CO₃²⁹⁺ as a butterfly: a lower bound from the local energy, built term by term

An electron moves around these fixed nuclei, with positions (x, y, z) in bohr:
  1: charge 6 at (0, 0.292, −0.132)
  2: charge 8 at (0, −0.208, −0.132)
  3: charge 8 at (0.375, 0.042, 0.093)
  4: charge 8 at (−0.375, 0.042, 0.093)
E is the ground-state energy. In atomic units, without the constant repulsion between the nuclei, H = −∇²/2 + V, where V is the sum over the nuclei of −(charge)/(distance from the nucleus). Write Δ for ∇².
A variational calculation with many Gaussians gives E ≈ −79.89 (computed). The task is to prove a lower bound without a basis set.

Terms that are alike share a coefficient, and are written as sums:
  Σ is over all the nuclei
  Σ_A is over nucleus 1
  Σ_B is over nucleus 2
  Σ_C is over nuclei 3 and 4
  Σ_K is over the pair (1, 2), 0.50 apart
  Σ_L is over the pairs (1, 3) and (1, 4), 0.50 apart
  Σ_M is over the pairs (2, 3) and (2, 4), 0.50 apart
  Σ_T is over the triples (1, 2, 3) and (1, 2, 4)
Inside a sum, a, b and d are the electron's distances from the first, second and third nucleus. So |∇a| = 1 and Δa = 2/a, and c = ∇a·∇b is the cosine of the angle between the directions to the two nuclei. Also r² = x² + y² + z².

The local energy of φ = exp(−S) is
  W = Hφ/φ = V + ΔS/2 − |∇S|²/2.
For any state ψ, integration by parts gives ⟨ψ|H − W|ψ⟩ = ∫|∇ψ − ψ∇φ/φ|²/2 ≥ 0, so E ≥ inf W (Barta's inequality). Here S must be finite inside the region. It may have cusps, but no kink across a surface, which would add a delta function to W. W is concave in the coefficients of S, so optimizing them is a convex problem with one constraint for each configuration, and only a few constraints are active. Adding a multiple of f to S changes W at the rate Δf/2 − ∇S·∇f. It can raise the best bound by at most its coefficient times the sum of these rates, weighted by the active constraints' Lagrange multipliers. Limits are for ε → 0⁺. Where W diverges, the constraint is that its leading coefficient is not negative, and the rates are those of that coefficient. The rates use the printed coefficients. Multipliers and optimized values are only computed. The multipliers add up to 1, apart from those where W diverges, and negligible ones are left out. “Proved” means that W ≥ the bound was verified for all configurations by interval arithmetic on boxes, with 1/r as a coordinate far away, and with each pole bounded through its coefficient. Proved bounds are rounded down, and the gaps and their percentages come from the bounds and E as printed.

Start with S = α Σ_A(a) + β Σ_B(a) + γ Σ_C(a), a product of orbitals on all the nuclei. W's poles at the nuclei must not be negative, so α ≥ 6, β ≥ 8 and γ ≥ 8. But far away all the ∇a are parallel, so |∇S|² tends to at least 900, and the best bound is only −450. S needs each cusp only near its own nucleus.

Each new term comes from a scan of simple ones, with additive constants sized from the variational calculation. Every candidate in turn is added, with all the coefficients roughly optimized, and one is picked by how close its bound comes to the computed E, with a penalty for a long formula. The other candidates shown are sampled afterwards, favouring those that gain, but leaving out any that beat it or nearly tie. Pairs of the candidates shown are tried too, though some may be skipped. A pair is kept only if it looks clearly better than those tried that include the term picked and have no tiny coefficient. The search also tries dropping a term that it added earlier. These tries are reported only when they are adopted.

Round 1. About 310 candidates are tried for a term δf, including these:
  f = ln(Σ(exp(−10a))), for which, with m for the sum, ∇m = Σ((−10 exp(−10a))∇a), Δm = Σ((100 − 20/a) exp(−10a)) and Δf = Δm/m − |∇m|²/m².
  f = Σ_M((a − b)²), Δf = Σ_M(12 − 4a/b − 4b/a − 4c).
  f = y²/(0.1 + r²), Δf = 2/(0.1 + r²) − 14y²/(0.1 + r²)² + 8r²y²/(0.1 + r²)³.
  f = Σ_C(a²/(0.5 + a)), Δf = Σ_C(6/(0.5 + a) − 6a/(0.5 + a)² + 2a²/(0.5 + a)³).
  f = ln(Σ(exp(−6a))), for which, with m for the sum, ∇m = Σ((−6 exp(−6a))∇a), Δm = Σ((36 − 12/a) exp(−6a)) and Δf = Δm/m − |∇m|²/m².
  f = Σ_K(b/(0.5 + a)), Δf = Σ_K(2/(b(0.5 + a)) − 2b/(a(0.5 + a)²) − 2c/(0.5 + a)² + 2b/(0.5 + a)³).
With all the coefficients optimized again:
  f | best δ | bound
  ln(Σ(exp(−10a))) | −0.70 | −91
  Σ_M((a − b)²) | −5.4 | −131
  y²/(0.1 + r²) | no gain (meaning under about 1% of what is left to gain)
  Σ_C(a²/(0.5 + a)) | −25 | −173
  ln(Σ(exp(−6a))) | −1.4 | −85
  Σ_K(b/(0.5 + a)) | −9.5 | −218
Keep ln(Σ(exp(−6a))), so that S = α Σ_A(a) + β Σ_B(a) + γ Σ_C(a) + δ ln(Σ(exp(−6a))).
With δ = −1.4, γ = 0.5, β = 1 and α = 0.2, E ≥ −84.9 is proved, which leaves a gap of 5.0 to the computed E.
At the optimum, the active constraints are:
  (1) (0, −0.03, 0.02), 0.23 from nucleus 2: multiplier 0.53
  (2) (0, −0.21, −0.245), 0.11 from nucleus 2: multiplier 0.39
  (3) (0.418, 0.06, 0.106), 0.048 from nucleus 3: multiplier 0.08

Round 2. About 300 candidates are tried for a term ηf, including these:
  f = z/(0.1 + r²)², Δf = 24r²z/(0.1 + r²)⁴ − 20z/(0.1 + r²)³.
  f = ln(Σ_A(exp(−8a)) + Σ_B(exp(−8a)) + 2 Σ_C(exp(−8a))).
  f = ln(Σ(exp(−15a))), for which, with m for the sum, ∇m = Σ((−15 exp(−15a))∇a), Δm = Σ((225 − 30/a) exp(−15a)) and Δf = Δm/m − |∇m|²/m².
  f = y/√(0.01 + r²), Δf = 3r²y/((0.01 + r²)²√(0.01 + r²)) − 5y/((0.01 + r²)√(0.01 + r²)).
  f = Σ_K(b/(0.5 + a)).
  f = ln(Σ_A(exp(−8a)) + 0.5 Σ_B(exp(−8a)) + Σ_C(exp(−8a))).
With all the coefficients optimized again:
  f | rates at (1), (2), (3) | weighted sum | best η | bound
  z/(0.1 + r²)² | −490, 29, 31 | −250 | −0.00082 | −84.5
  ln(Σ_A(exp(−8a)) + Σ_B(exp(−8a)) + 2 Σ_C(exp(−8a))) | 10.4, 10.3, −79.8 | 3.1 | 0.45 | −83.7
  ln(Σ(exp(−15a))) | 36, 6.4, −160 | 8.8 | no gain
  y/√(0.01 + r²) | 47, −2.8, −5.4 | 23 | no gain
  Σ_K(b/(0.5 + a)) | 1.8, −0.29, −5.2 | 0.42 | 0.75 | −84.3
  ln(Σ_A(exp(−8a)) + 0.5 Σ_B(exp(−8a)) + Σ_C(exp(−8a))) | 10, 12, −78 | 3.7 | 0.73 | −82.8
Keep ln(Σ_A(exp(−8a)) + 0.5 Σ_B(exp(−8a)) + Σ_C(exp(−8a))), so that S = α Σ_A(a) + β Σ_B(a) + γ Σ_C(a) + δ ln(Σ(exp(−6a))) + η ln(Σ_A(exp(−8a)) + 0.5 Σ_B(exp(−8a)) + Σ_C(exp(−8a))).
With η = 0.73, δ = −2.5, γ = 0.24, β = 0.6 and α = 0.1, E ≥ −82.9 is proved, which leaves a gap of 3.0.
At the optimum, the active constraints are:
  (1) (0, −0.22, −0.24), 0.11 from nucleus 2: multiplier 0.38
  (2) (0, 0.04, 0.01), 0.29 from nuclei 1 and 2: multiplier 0.29
  (3) (0.16, −0.03, 0.1), 0.23 from nucleus 3: multiplier 0.26
  (4) (0.414, 0.07, 0.104), 0.049 from nucleus 3: multiplier 0.07

Round 3. About 290 candidates are tried for a term ζf, including these:
  f = Σ_L((a − b)²), Δf = Σ_L(12 − 4a/b − 4b/a − 4c).
  f = y²/(0.1 + r²).
  f = 1/(0.1 + r²), Δf = 8r²/(0.1 + r²)³ − 6/(0.1 + r²)².
  f = Σ_M(1/(0.1 + ab)), Δf = Σ_M(−2a/(b(0.1 + ab)²) − 2b/(a(0.1 + ab)²) − 2c/(0.1 + ab)² + 2a²/(0.1 + ab)³ + 2b²/(0.1 + ab)³ + 4abc/(0.1 + ab)³).
  f = Σ_T(abd/(a + b + d)³).
  f = Σ_M((a − b)⁴), Δf = Σ_M(8(a − b)³/a − 8(a − b)³/b + 24(1 − c)(a − b)²).
With all the coefficients optimized again:
  f | rates at (1), (2), (3), (4) | weighted sum | best ζ | bound
  Σ_L((a − b)²) | 1.3, 4.3, 2.1, −14 | 1.3 | 0.27 | −82.60
  y²/(0.1 + r²) | 0.31, 7.6, 6.8, 1.3 | 4.2 | 0.029 | −82.72
  1/(0.1 + r²) | 100, −270, −67, 93 | −51 | −0.0040 | −82.70
  Σ_M(1/(0.1 + ab)) | 190, −8.0, −11, −170 | 55 | 0.0067 | −82.47
  Σ_T(abd/(a + b + d)³) | −0.61, −0.93, −0.41, 1.2 | −0.52 | −1.5 | −82.19
  Σ_M((a − b)⁴) | −1.7, 0.27, 0.54, −9.1 | −1.1 | −0.17 | −82.70
Keep Σ_T(abd/(a + b + d)³), so that S = α Σ_A(a) + β Σ_B(a) + γ Σ_C(a) + δ ln(Σ(exp(−6a))) + η ln(Σ_A(exp(−8a)) + 0.5 Σ_B(exp(−8a)) + Σ_C(exp(−8a))) + ζ Σ_T(abd/(a + b + d)³).
With ζ = −1.5, η = 0.7, δ = −2.51, γ = 0.25, β = 0.68 and α = −0.07, E ≥ −82.3 is proved, which leaves a gap of 2.4.
At the optimum, the active constraints are:
  (1) (0.13, −0.03, 0.13), 0.26 from nucleus 3: multiplier 0.42
  (2) (0, −0.18, −0.26), 0.13 from nucleus 2: multiplier 0.38
  (3) (0, 0.02, 0.05), 0.29 from nucleus 2: multiplier 0.12
  (4) (0.405, 0.098, 0.094), 0.064 from nucleus 3: multiplier 0.08
  (5) (ε, −0.208, −0.132), on nucleus 2: εW → β − 5.23δ − 7.22η + 0.498ζ − 8 (to three digits), multiplier 1.1

Round 4. About 290 candidates are tried for a term κf, including these:
  f = Σ_K(ln(a² + b²)), Δf = Σ_K(12/(a² + b²) − 4a²/(a² + b²)² − 4b²/(a² + b²)² − 8abc/(a² + b²)²).
  f = Σ_K((a − b)³), Δf = Σ_K(−6a²/b + 30a + 6b²/a − 30b − 12ac + 12bc).
  f = ln(Σ(1/(0.02 + a²))), for which, with m for the sum, ∇m = Σ((−2a/(0.02 + a²)²)∇a), Δm = Σ(8a²/(0.02 + a²)³ − 6/(0.02 + a²)²) and Δf = Δm/m − |∇m|²/m².
  f = Σ_M(ab/(0.5 + a + b)), Δf = Σ_M(2a/(b(0.5 + a + b)) + 2b/(a(0.5 + a + b)) + 2c/(0.5 + a + b) − 2a(2 + c)/(0.5 + a + b)² − 2b(2 + c)/(0.5 + a + b)² + 4ab(1 + c)/(0.5 + a + b)³).
  f = Σ_M((a − b)²).
  f = ln(Σ(1/(0.05 + a²))), for which, with m for the sum, ∇m = Σ((−2a/(0.05 + a²)²)∇a), Δm = Σ(8a²/(0.05 + a²)³ − 6/(0.05 + a²)²) and Δf = Δm/m − |∇m|²/m².
With all the coefficients optimized again:
  f | rates at (1), (2), (3), (4), (5) | weighted sum | best κ | bound
  Σ_K(ln(a² + b²)) | −3.7, −1.8, 11, −16, 0 | −2.2 | −0.030 | −82.15
  Σ_K((a − b)³) | 0.44, 2.4, 0.29, −0.084, −0.75 | 0.30 | no gain
  ln(Σ(1/(0.02 + a²))) | 8.4, 12, 7.4, −48, 0 | 5.1 | 0.019 | −82.12
  Σ_M(ab/(0.5 + a + b)) | 0.072, −1.7, 0.29, −0.14, 1.0 | 0.51 | 1.3 | −81.74
  Σ_M((a − b)²) | 4.3, −2.7, 5.5, −11, −2.0 | −1.6 | −0.32 | −81.84
  ln(Σ(1/(0.05 + a²))) | 3.5, 3.8, 2.0, −17, 0 | 1.8 | 0.071 | −82.12
Keep Σ_M(ab/(0.5 + a + b)), so that S = α Σ_A(a) + β Σ_B(a) + γ Σ_C(a) + δ ln(Σ(exp(−6a))) + η ln(Σ_A(exp(−8a)) + 0.5 Σ_B(exp(−8a)) + Σ_C(exp(−8a))) + ζ Σ_T(abd/(a + b + d)³) + κ Σ_M(ab/(0.5 + a + b)).
With κ = 1.3, ζ = −2, η = 0.7, δ = −2.43, γ = 0.16, β = 0.1 and α = 0.01, E ≥ −81.84 is proved, which leaves a gap of 2.0.

So far, S = 0.01 Σ_A(a) + 0.1 Σ_B(a) + 0.16 Σ_C(a) − 2.43 ln(Σ(exp(−6a))) + 0.7 ln(Σ_A(exp(−8a)) + 0.5 Σ_B(exp(−8a)) + Σ_C(exp(−8a))) − 2 Σ_T(abd/(a + b + d)³) + 1.3 Σ_M(ab/(0.5 + a + b))
gives E ≥ −81.84. The gap is 2.4% of the binding energy, −E.

The search went further. Those steps are left out, as each gained little or was not proved, but they did lead to a better bound. The best one proved is E ≥ −81.38, which leaves a gap of 1.5, and comes from
  S = 0.15 Σ_A(a) − 0.23 Σ_B(a) + 0.195 Σ_C(a) − 2.02 ln(Σ(exp(−6a))) + 0.53 ln(Σ_A(exp(−8a)) + 0.5 Σ_B(exp(−8a)) + Σ_C(exp(−8a))) − 2 Σ_T(abd/(a + b + d)³) + 1.8 Σ_M(ab/(0.5 + a + b)) − 0.09 ln(Σ_A(exp(−8a)) + 10 Σ_B(exp(−8a)) + Σ_C(exp(−8a))) + 0.08x²y²/(0.03 + r²)².